Bounds on ground-state correlations in the spinless t–V model on the zigzag ladder at n = 2/3

Spinless fermions move on an infinite one-dimensional lattice. The bonds are of two types:
  α (first neighbours): j–(j+1), with t = 1
  β (second neighbours): j–(j+2), with t = −1
Each site has four bonds.

  H = Σ_bonds [−t T_ij + V n_i n_j],

with T_ij = c†_i c_j + h.c. and n_i = c†_i c_i. Here V = 3. There are n = 2/3 fermions per site, and e is the ground-state energy per site. What can be proved about ⟨n_0 n_2⟩ and ⟨T_01⟩ and about other local means, in any ground state averaged over the translations and point symmetries of H?

Bounds and proved ranges are rounded outwards (lower ends down, upper ends up). Percentages and ratios come from the printed numbers.

The state's expectation values (moments) have the given density, and obey four more kinds of constraint. Minimizing and maximizing a mean over all symmetric moments that do so is a semidefinite program, whose dual certifies the range.

Positivity: ⟨O†O⟩ ≥ 0 for every O on one bond, and for all linear combinations of the following. Operators are taken from windows: those of radius 0 to 4, counted in bonds, around the sites 0 1 2 3 hold 4, 8, 12, 16 and 20 sites. The largest supplies c_i. That of radius 3 supplies n_i; c†_i c_j; c_i c_j; ñ_i c_j; ñ_i c_l. Here a pair i, j is a bond; l is two bonds from i; ñ_i = n_i − ½. Adjoints are included. Positivity is also imposed for all O on the sites 0 1 2 3 4 5. These involve 778 moments and give e ≥ 1.4800.

Energy: a ground state lies below every trial state. Uncorrelated sites, filled at random, have energy 8/3. A Hartree–Fock state in a tripled cell (densities that differ by up to 0.39 on equivalent sites) gives e ≤ 1.5444. Matrix-product states of bond dimension 16, 40 and 100 give e ≤ 1.5061, 1.5056 and 1.5055. So the moments' energy is held below 1.5055.

Stationarity: ⟨[H, O]⟩ = 0 for every number-conserving O. A search among O of low degree gave nine independent equations with no new moments, raising the bound to 1.4807.

Stability: the state is a ground state of H − μN for some chemical potential μ, so ⟨O†[H − μN, O]⟩ ≥ 0. This is imposed for linear combinations of one-site operators from the window of radius 3. Since μ is unknown, they have to conserve N. For Hermitian O it is the sum rule ⟨[O, [H, O]]⟩ ≥ 0:
  O = n_0 gives 2⟨T_01⟩ − 2⟨T_02⟩ ≥ 0.

The table has the proved ranges as constraints are added, and then as some are weakened again.
constraints | ⟨n_0 n_2⟩ | ⟨T_01⟩ | seconds
single bonds and energy | 0.3333 to 0.5012 | −0.173 to 0.667 | <0.1
positivity and energy | 0.3585 to 0.4171 | 0.358 to 0.549 | 7
+ stationarity | 0.3685 to 0.4077 | 0.373 to 0.538 | 7
+ stability | 0.3685 to 0.4077 | 0.373 to 0.538 | 7
all four, with the mean-field ceiling 1.5444 | 0.3568 to 0.4180 | 0.270 to 0.538 | 7
no energy ceiling | 0.3333 to 0.6667 | −0.017 to 0.538 | 4
no energy ceiling and no stability | 0.3333 to 0.6667 | −0.518 to 0.538 | 4
For ⟨n_0 n_2⟩, stationarity narrows the range by 33%. With no ceiling it is 8.5 times as wide. For ⟨T_01⟩, stationarity narrows the range by 14%. With no ceiling it is 3.4 times as wide, and there stability cuts 47% of the range.

With all constraints, the proved ranges are these, beside uncertified values.
mean | bonds apart | proved range | best trial state | mean field
⟨T_01⟩ | 1 | 0.373 to 0.538 | 0.515 | 0.495
⟨T_02⟩ | 1 | −0.379 to −0.237 | −0.264 | −0.276
⟨T_03⟩ | 2 | −0.022 to 0.047 | 0.003 | 0.000
⟨T_04⟩ | 2 | −0.021 to 0.153 | 0.113 | 0.083
⟨T_05⟩ | 3 | −0.192 to −0.026 | −0.089 | −0.090
⟨T_06⟩ | 3 | −0.058 to 0.101 | 0.003 | 0.000
⟨T_07⟩ | 4 | −0.096 to 0.131 | 0.062 | 0.031
⟨T_08⟩ | 4 | −0.165 to 0.069 | −0.052 | −0.042
⟨n_0 n_2⟩ | 1 | 0.3685 to 0.4077 | 0.3966 | 0.4083
⟨n_0 n_1⟩ | 1 | 0.355 to 0.387 | 0.365 | 0.364
⟨n_0 n_4⟩ | 2 | 0.402 to 0.479 | 0.433 | 0.425
⟨n_0 n_3⟩ | 2 | 0.461 to 0.520 | 0.484 | 0.474
⟨n_0 n_5⟩ | 3 | 0.367 to 0.467 | 0.427 | 0.425
⟨n_0 n_6⟩ | 3 | 0.389 to 0.539 | 0.460 | 0.477
⟨n_0 n_8⟩ | 4 | 0.336 to 0.518 | 0.436 | 0.427
⟨n_0 n_7⟩ | 4 | 0.370 to 0.531 | 0.441 | 0.427

The ranges exclude the mean-field value of ⟨n_0 n_2⟩. The energy itself is known to 2.1% of the 1.1612 gained over the uncorrelated sites: 1.4807 ≤ e ≤ 1.5055.